A spin-1 Coulomb problem with spin–orbit coupling along one axis, in a Zeeman field

In effective atomic units, H = ½p² + 0.4S_yp_z − S_z − 1/r, with spin-1 matrices S. Enclose E, the lowest level with L_z = m = 0 and odd parity under z → −z combined with 2S_z² − 1, in the 3D continuum.

Bounds are rounded outwards (lower ones down, upper ones up). Gaps and percentages come from the printed numbers.

Without the attraction, H₀ has the lowest band ½p² − √((0.4p_z)² + 1²). At its minimum the spin lies along the field, and the energy is E₀ = −1.

Absorbing the coupling into a matrix gauge field costs at most 0.16/2, so the diamagnetic inequality gives E ≥ −0.5 − 0.08 − 1 = −1.58. Giving 0.425p² to the attraction puts its lowest level in this sector, n = 1, at −0.5/0.85. Then the band of H₀ − 0.425p² starts at −0.4²/0.3 − 0.15·1²/0.32 = −481/480. Together, E ≥ −1.5904. From above, the trial function e^(−λr) with nℓ, spin = 1s, 0 has ⟨H⟩ = 0.5λ² − λ, and λ = 1 gives E ≤ −0.5.

To prove E ≥ ε, show that H − ε has no negative eigenvalue. For a share t of the kinetic energy, write H − ε = [t(p² + λ²)/2 − 1/r] + W. The bracket is diagonal in the Sturmians, which are Coulomb functions with the common exponent λ and ⟨1/r⟩ = 1. Its entries are tλn − 1, with n = radial nodes + ℓ + 1, so only the first few are negative. If W ≥ 0, then W ≥ WP(PWP)⁻¹PW for any projector P (Aronszajn), and with P on a few Sturmians that leaves a finite matrix. For one function φ, with w = ⟨s, Wφ⟩ on each Sturmian s, the determinant changes sign, so that one negative eigenvalue is lifted, if ⟨φ, Wφ⟩ + Σw²/(tλn − 1) < 0. Sturmians left out of a table have w = 0.

Take t = 0.77, λ = 0.8 and ε = −1.25. Then the band of H₀ − 0.385p² starts at −1. That is at least ε + tλ²/2 = −1.0036, so W ≥ 0. For the single Sturmian φ with nℓ, spin = 1s, 0, which S_z annihilates,
  Wφ = [0.184/r + 0.93 + 0.4S_yp_z]φ.
The table has each operator's element between s and φ at λ = 1. By scaling, w is their sum with the weights 0.93/0.8 = 1.1625 and 0.4, plus 0.184 for s = φ.
s (nℓ, spin) | overlap | S_yp_z | w | tλn − 1 | w²/(tλn − 1)
1s, 0 | 1 | 0 | 1.347 | −0.384 | −4.725
2s, 0 | −√2/2 | 0 | −0.8220 | 0.232 | 2.912
2p, +1 | 0 | 1/2 | 0.2000 | 0.232 | 0.1724
2p, −1 | 0 | −1/2 | −0.2000 | 0.232 | 0.1724
The last column and ⟨φ, Wφ⟩ = 1.347 add up to −0.12 < 0. That lifts the bracket's only negative entry, so E ≥ −1.25.

Now P takes all Sturmians with n ≤ N. The upper bound is Rayleigh–Ritz's in the same shells, with its own λ, and both are checked in interval arithmetic.
N | functions | λ | t | lower | upper | gap/binding | seconds, given λ
1 | 1 | 0.75 | 0.83 | −1.234 | −0.50 | 5.2 | 0.009
2 | 4 | 0.6 | 0.844 | −1.154 | −1.1359 | 0.13 | 0.01
3 | 8 | 0.6 | 0.79 | −1.1440 | −1.14148 | 0.018 | 0.009
5 | 21 | 0.8 | 0.44 | −1.142289 | −1.142251 | 2.7e-4 | 0.01
7 | 40 | 0.8 | 0.44 | −1.14227014 | −1.14226975 | 2.7e-6 | 0.01
10 | 80 | 0.8 | 0.44 | −1.1422698690 | −1.1422698670 | 1.4e-8 | 0.02
The binding energy obeys 0.1422698670 ≤ E₀ − E ≤ 0.1422698690, and relative gaps use its lower end. The earlier lower bounds fall short of the best upper one by 308% (diamagnetic inequality), 315% (shared kinetic energy) and 76% (one-function projection).

Perturbation theory from −1/2 adds −0.08 (ℓ = 1) at second order. Its total, −0.580, is above the best upper bound by 395% of the binding energy.

Keeping only the lowest angular momenta, at N = 5 and the same λ, with t searched afresh:
max ℓ | its weight in ψ at N = 10 (uncertified) | lower | upper
0 | 0.0207 | −1.212 | −0.49
1 | 0.9726 | −1.178 | −1.1363
2 | 0.0054 | −1.1433 | −1.14199
3 | 0.0013 | −1.142364 | −1.142240

The best Ritz function's moments (uncertified), with the first trial's in brackets, are ⟨1/r⟩ ≈ 0.298 (1.00), ⟨r⟩ ≈ 4.35 (1.50), ⟨S_yp_z⟩ ≈ −0.0987 (0) and ⟨S_z⟩ ≈ 0.974 (0).

Other levels, bounded the same way:
sector | level | lower | upper | level − E ≥ | ≤
m = 0, even parity | 1 | −1.51504 | −1.51503 | −0.37278 | −0.37276
m = 1, even parity | 1 | −1.12875 | −1.12874 | 0.01351 | 0.01353
m = 1, odd parity | 1 | −1.05981 | −1.05980 | 0.08245 | 0.08247

Varying a factor on the coupling, which leaves E₀ the same:
factor | binding at least | at most
0.3 | 0.12636 | 0.12637
0.7 | 0.13287 | 0.13288
1 | 0.14226 | 0.14227
1.4 | 0.16390 | 0.16392